A strict-correlation bound on the ground state of four electrons hopping on 7 sites of a simple cubic lattice

A finite lattice model has four spin-polarized electrons, at most one per site. The sites are A (0,0,0), B (0,1,0), C (0,2,0), D (0,1,1), E (0,2,1), F (0,1,2), G (0,2,2). The softened Coulomb pair energy 180/(r + 1) is rounded to w = 90, 75, 60, 56, 47 at squared distances r² = 1, 2, 4, 5, 8. With n_i counting the particles on site i, the Hamiltonian is Ĥ = T + W, where W is the total repulsion and T hops with amplitude −t = −15 along the bonds AB, BC, BD, CE, DE, DF, EG, FG. E₀ is its lowest eigenvalue.

Bounds are rounded outwards (lower ones down, upper ones up). Gaps come from the printed numbers.

The pair energies are
   B  C  D  E  F  G
A 90 60 75 56 56 47
B    90 90 75 60 56
C       75 90 56 60
D          90 90 75
E             75 90
F                90

Upper bounds. Without hopping, the best configuration (list of occupied sites) is ACFG, with repulsion 60 + 56 + 47 + 56 + 60 + 90 = 369, so E₀ ≤ 369. A trial vector from diagonalizing 35 states gives E₀ ≤ 340.38, with ⟨n⟩ = A 0.94, B 0.20, C 0.81, D 0.21, E 0.19, F 0.78, G 0.86 (rounding makes them total 3.99). Gaps are relative to the 28.62 that hopping gains.

Lower bounds. For any potential u, Ĥ = (T + Σ u_i n_i) + (W − Σ u_i n_i). The first part describes free fermions, and is at least the sum of its lowest filled levels, which are rounded down here. The second is classical, and is at least its minimum over the 35 configurations.
1. Take u = 0. The filled levels sum to −37.11 − 18.79 − 8.39 + 0.00 = −64.29. The classical minimum is 369, at ACFG. So E₀ ≥ 304.71 (gap 125%).
2. Take the mean field of the trial occupations, Σ_{j≠i} w_ij ⟨n_j⟩, rounded and shifted: u = (0, 109, 26, 124, 118, 44, 30). The filled levels sum to −2.25 + 16.77 + 22.38 + 50.82 = 87.72. The classical minimum is 480 − 395 = 85, at BDEF. So E₀ ≥ 172.72 (gap 586%).
3. Maximize over u, which is Kohn–Sham theory with the strictly correlated functional, and round: u = (0, 43, 18, 50, 47, 27, 29). The filled levels sum to −7.41 + 1.92 + 12.40 + 33.05 = 39.96. The classical minimum is 412 − 117 = 295, at ABEF (tied with ABEG, ACDG, ACFG and BCFG). So E₀ ≥ 334.96 (gap 19%).

Before u is rounded, mixtures of the free ground states and of the classical minima share one density, A 0.95, B 0.30, C 0.75, D 0.32, E 0.25, F 0.66, G 0.77 (uncertified). The determinant of the filled levels is itself a trial state, with energy at most 343.8. The gap of 5.42 has two sources: the trial vector lies 1.82 above step 3's sum of levels and 3.60 above its classical minimum. Eight of the vector's likeliest configurations are
configuration | repulsion W | Σu | W − Σu above its minimum | probability
ACFG | 60 + 56 + 47 + 56 + 60 + 90 = 369 | 74 | 0 | 0.489
ACDG | 60 + 75 + 47 + 75 + 60 + 75 = 392 | 97 | 0 | 0.148
ACEF | 60 + 56 + 56 + 90 + 56 + 75 = 393 | 92 | 6 | 0.078
ABFG | 90 + 56 + 47 + 60 + 56 + 90 = 399 | 99 | 5 | 0.074
BCFG | 90 + 60 + 56 + 56 + 60 + 90 = 412 | 117 | 0 | 0.040
AEFG | 56 + 56 + 47 + 75 + 90 + 90 = 414 | 103 | 16 | 0.039
ABEF | 90 + 56 + 56 + 75 + 60 + 75 = 412 | 117 | 0 | 0.028
ABCG | 90 + 60 + 47 + 90 + 56 + 60 = 403 | 90 | 18 | 0.018

Changing the hopping, with u optimized anew and each gap relative to that hopping's gain:
t | E₀ ≥, with u = 0 | E₀ ≥, best u | E₀ ≤ | gap
2 | 360.4 | 368.248 | 368.350 | 16%
5 | 347.5 | 364.39 | 365.08 | 18%
15 | 304.7 | 334.96 | 340.38 | 19%
20 | 283.2 | 316.19 | 323.60 | 16%
50 | 154.7 | 194.61 | 206.01 | 7.0%
200 | −488.1 | −441.18 | −429.15 | 1.5%